Free energy of the spin-½ transverse-field Ising ferromagnet on the stacked Lieb lattice at T = 3

The infinite stacked Lieb lattice has sites A, B and C in each cell (x,y,z). The bonds are A–A(0,0,1), A–B, A–B(−1,0,0), A–C, A–C(0,−1,0), B–B(0,0,1), C–C(0,0,1) and their translates, where a bare letter means cell 0. Each site has Pauli matrices X, Y, Z, and H is the sum of −XᵢXⱼ over bonds and −4 Zᵢ over sites. Bound f = −T ln tr e^(−H/T) per site.

Bounds are rounded outwards (lower ones down, upper ones up). Gaps and their scale Δ come from the printed numbers, and Δ is rounded up.

Cover the lattice with copies of a tile of N sites. The product of their Gibbs states gives Nf ≤ −T ln tr e^(−H_tile/T) + ⟨cut bonds⟩ (Gibbs–Bogoliubov). For a lower bound, put bonds related by H's symmetries in one class, and divide each coupling in the tile by the share of its class that the tiles keep. H is then the mean of that tiling's symmetric images, and as f is concave in H, Nf is at least the scaled tile's free energy.

The tile 1 = A, 2 = B, 3 = C has these levels.
even number of ↓: on ↑↑↑, ↑↓↓, ↓↑↓, ↓↓↑, [−12, 0, −1, −1; 0, 4, −1, −1; −1, −1, 4, 0; −1, −1, 0, 4] gives −12.125, 2.652, 4, 5.473
odd number of ↓: on ↑↑↓, ↑↓↑, ↓↑↑, ↓↓↓, [−4, 0, −1, −1; 0, −4, −1, −1; −1, −1, −4, 0; −1, −1, 0, 12] gives −5.473, −4, −2.652, 12.125
With them unrounded, the trace is e^(4.042) + e^(1.82) + e^(4/3) + e^(0.88) + e^(−0.88) + … ≈ 70.189, and the cut bonds average zero, so f ≤ −4.2511. It lacks a class of bond, and so gives no lower bound.

These are the bounds from the most compact tiles found, with times that leave out that search.
N | bonds kept | f ≥ | f ≤ | time
3 | 2 of 7 | – | −4.2511 | 0.01 s
6 | 7 of 14 | −4.5894 | −4.2912 | 0.02 s
9 | 12 of 21 | −4.5475 | −4.3048 | 0.1 s

Now order the sites by z, then y, then x, then letter. Give each a shield, a few earlier sites, and let h be its bonds to earlier sites plus its field. By strong subadditivity, f is at least the mean over sites of ⟨h⟩ − T[S(site and shield) − S(shield)]. Each term alone is at least −T ln λmax(R), where R is e^(−h/T) traced over the site.
A has the earlier neighbours B(−1,0,0), C(0,−1,0), A(0,0,−1), and R has eigenvalues 4.206 (×6), 5.483 (×2). Its shield then grows by C(0,0,−1).
B has the earlier neighbours A, B(0,0,−1), and R has eigenvalues 4.057 (×2), 4.665 (×2). Its shield then grows by C(1,−1,0), A(1,0,−1).
C has the earlier neighbours A, C(0,0,−1), and R has eigenvalues 4.057 (×2), 4.665 (×2). Its shield then grows by A(0,1,−1), B(0,1,−1).
So −ln(5.483 × 4.665 × 4.665) gives f ≥ −4.79. The Markov entropy decomposition instead minimizes that mean over density matrices that agree wherever their images under H's symmetries overlap, with shields grown to k sites. Its gap to the best tiling's f ≤ −4.3048 is given relative to Δ = 2.35, the most that the best lower bound lets f lie below −T ln 2.
k | unknown averages | f ≥ | gap/Δ | time
2 | 56 | −4.5175 | 9.1% | 0.3 s
3 | 129 | −4.4406 | 5.8% | 0.4 s
4 | 586 | −4.4235 | 5.1% | 3 s

These are some uncertified averages in the density matrices that attain those bounds, with a dash where none of them holds the sites.
average | k = 2 | k = 3 | k = 4
⟨XX⟩ on A, A(0,0,1) | 0.325 | 0.273 | 0.256
⟨XX⟩ on A, B | 0.306 | 0.261 | 0.236
⟨XX⟩ on B, B(0,0,1) | 0.288 | 0.231 | 0.214
⟨Z⟩ on A | 0.728 | 0.758 | 0.768
⟨Z⟩ on B | 0.770 | 0.804 | 0.809
⟨XX⟩ on B(−1,0,0), C(0,−1,0) | 0.451 | 0.210 | 0.138
⟨XX⟩ on B(−1,0,0), A(0,0,−1) | 0.497 | 0.248 | 0.197
⟨XX⟩ on A, C(1,−1,0) | – | 0.398 | 0.311
⟨XX⟩ on B(0,0,−1), C(1,−1,0) | – | 0.344 | 0.120

With translations as the only lattice symmetry, k = 3 gives −4.4819. For comparison, the high-temperature series −T ln 2 − (55/6)T⁻¹ + (1175/36)T⁻³ is no bound. It is set beside the bounds on f here.
T | k = 3 ≥ | tiles ≤ | series
12 | −9.074 | −9.024 | −9.063
6 | −5.586 | −5.490 | −5.536
3 | −4.441 | −4.304 | −3.926
3/2 | −4.248 | −4.098 | 2.520
3/4 | −4.264 | −4.086 | 64.624